The transverse-field Ising model on an 8-site fragment of the face-centred cubic lattice, at Γ = 3

With Pauli matrices on 8 sites, H = C − Γ Σ Xᵢ and C = Σ J ZᵢZⱼ over 14 bonds:
J = 1 on 1–3, 1–4, 2–3, 2–5, 2–6, 3–4, 3–5, 3–6, 5–6, 5–7, 5–8, 6–7, 6–8, 7–8
Bound the lowest energy E₀.

Bounds are rounded outwards (lower ones down, upper ones up), and the values g(b) are rounded down before they are summed. Errors come from the printed bounds.

C is least, −6, in 6 configurations, such as {1,4,5,6} down, which frustrates 1–4, 2–3, 5–6, 7–8. So −6 − 8×3 = −30 ≤ E₀ ≤ −24, the energy with every X = 1. Give each site half of its bonds' energy, of size at most ½Σ|J|. Xᵢ anticommutes with that, so E₀ ≥ −2×√(3² + 1²) − 3×√(3² + 1.5²) − 3×√(3² + 2.5²) ≥ −28.103. That ignores frustration. Sharing out only 0.75C, and bounding the rest by C's minimum, E₀ ≥ −0.25×6 − 2×√(3² + 0.75²) − 3×√(3² + 1.125²) − 3×√(3² + 1.875²) ≥ −27.910.

No off-diagonal element is positive, so E₀ ≥ min Hψ/ψ over configurations, for any ψ > 0 (Barta). Take ψ = r^(C/2) with r = 0.87. If flipping site i raises C by 2bᵢ, then Hψ/ψ = Σ g(bᵢ) with g(b) = −b/2 − 3×0.87ᵇ, which is at least −3.996 at b = 5, −3.476 at 3, −3.271 at 2, −3.11 at 1, −3 at 0, −2.949 at −1, −2.964 at −2, −3.056 at −3, −3.52 at −5. The worst configuration at each value of C:
C | configurations | down spins of the worst | Hψ/ψ
−6 | 6 | {1,4,5,6} | 3g(3) + 3g(1) + 2g(0) ≥ −25.758
−4 | 48 | {1,2,4,5,6} | g(5) + 4g(1) + 2g(0) + g(−1) ≥ −25.385
−2 | 74 | {3,7} | g(5) + g(3) + 2g(0) + 4g(−1) ≥ −25.268
0 | 40 | {1,5} | g(5) + g(2) + g(0) + 4g(−1) + g(−3) ≥ −25.119
2 | 36 | {2,7} | 2g(3) + 3g(−1) + 2g(−2) + g(−3) ≥ −24.783
4 | 32 | {3} | g(5) + 2g(0) + g(−1) + 4g(−3) ≥ −25.169
6 | 4 | {1…6} | 2g(1) + 2g(−1) + 2g(−2) + g(−3) + g(−5) ≥ −24.622
8 | 8 | {7} | g(3) + g(−1) + 2g(−2) + 3g(−3) + g(−5) ≥ −25.041
10 | 6 | {1} | g(2) + g(0) + 4g(−3) + 2g(−5) ≥ −25.535
14 | 2 | {} | 2g(−2) + 3g(−3) + 3g(−5) ≥ −25.656
So Barta's bound is E₀ ≥ −25.758.

The eigenvector certifies −24.90116 ≤ E₀ ≤ −24.90115. It has mean X ≈ 0.97, and weight ≈ 0.056 on the 6 minima of C. Optimized Barta and Rayleigh bounds, with sizes counted after symmetry, and errors from that upper end relative to the 0.90115 that it gains below −24:
  log ψ ∝ C (1 parameter): −25.741 (93%) and −24.8938 (0.82%)
  a weight per bond (8 parameters): −25.281 (42%) and −24.8965 (0.52%)
  + ZᵢZⱼ at distance 2 (12 parameters): −24.994 (10%) and −24.90099 (0.018%)
  + all ZᵢZⱼ (13 parameters): −24.978 (8.5%) and −24.90104 (0.012%)
  + any function of each bᵢ (21 parameters): −24.9068 (0.63%) and −24.90114 (<0.01%)
Minimizing ⟨H⟩ subject only to ⟨O†O⟩ ≥ 0 needs no enumeration. It gives −24.922 (2.3%; 44 moments) with O spanned by 1 and single Paulis, −24.922 (2.3%; 94 moments) with bond ZZ too and −24.90117 (<0.01%; 446 moments, 0.3 s) with all bond strings.

The two simple lower bounds at other fields, each retuned, with wC shared out among the sites and the rest bounded by C's minimum:
Γ | w | anticommutation ≥ | r | Barta ≥ | E₀ ≤
0.25 | 0.05 | −7.84 | 0.551 | −7.04 | −6.50
1 | 0.25 | −13.31 | 0.734 | −11.39 | −10.01
10 | 1 | −81.36 | 0.9536 | −80.64 | −80.31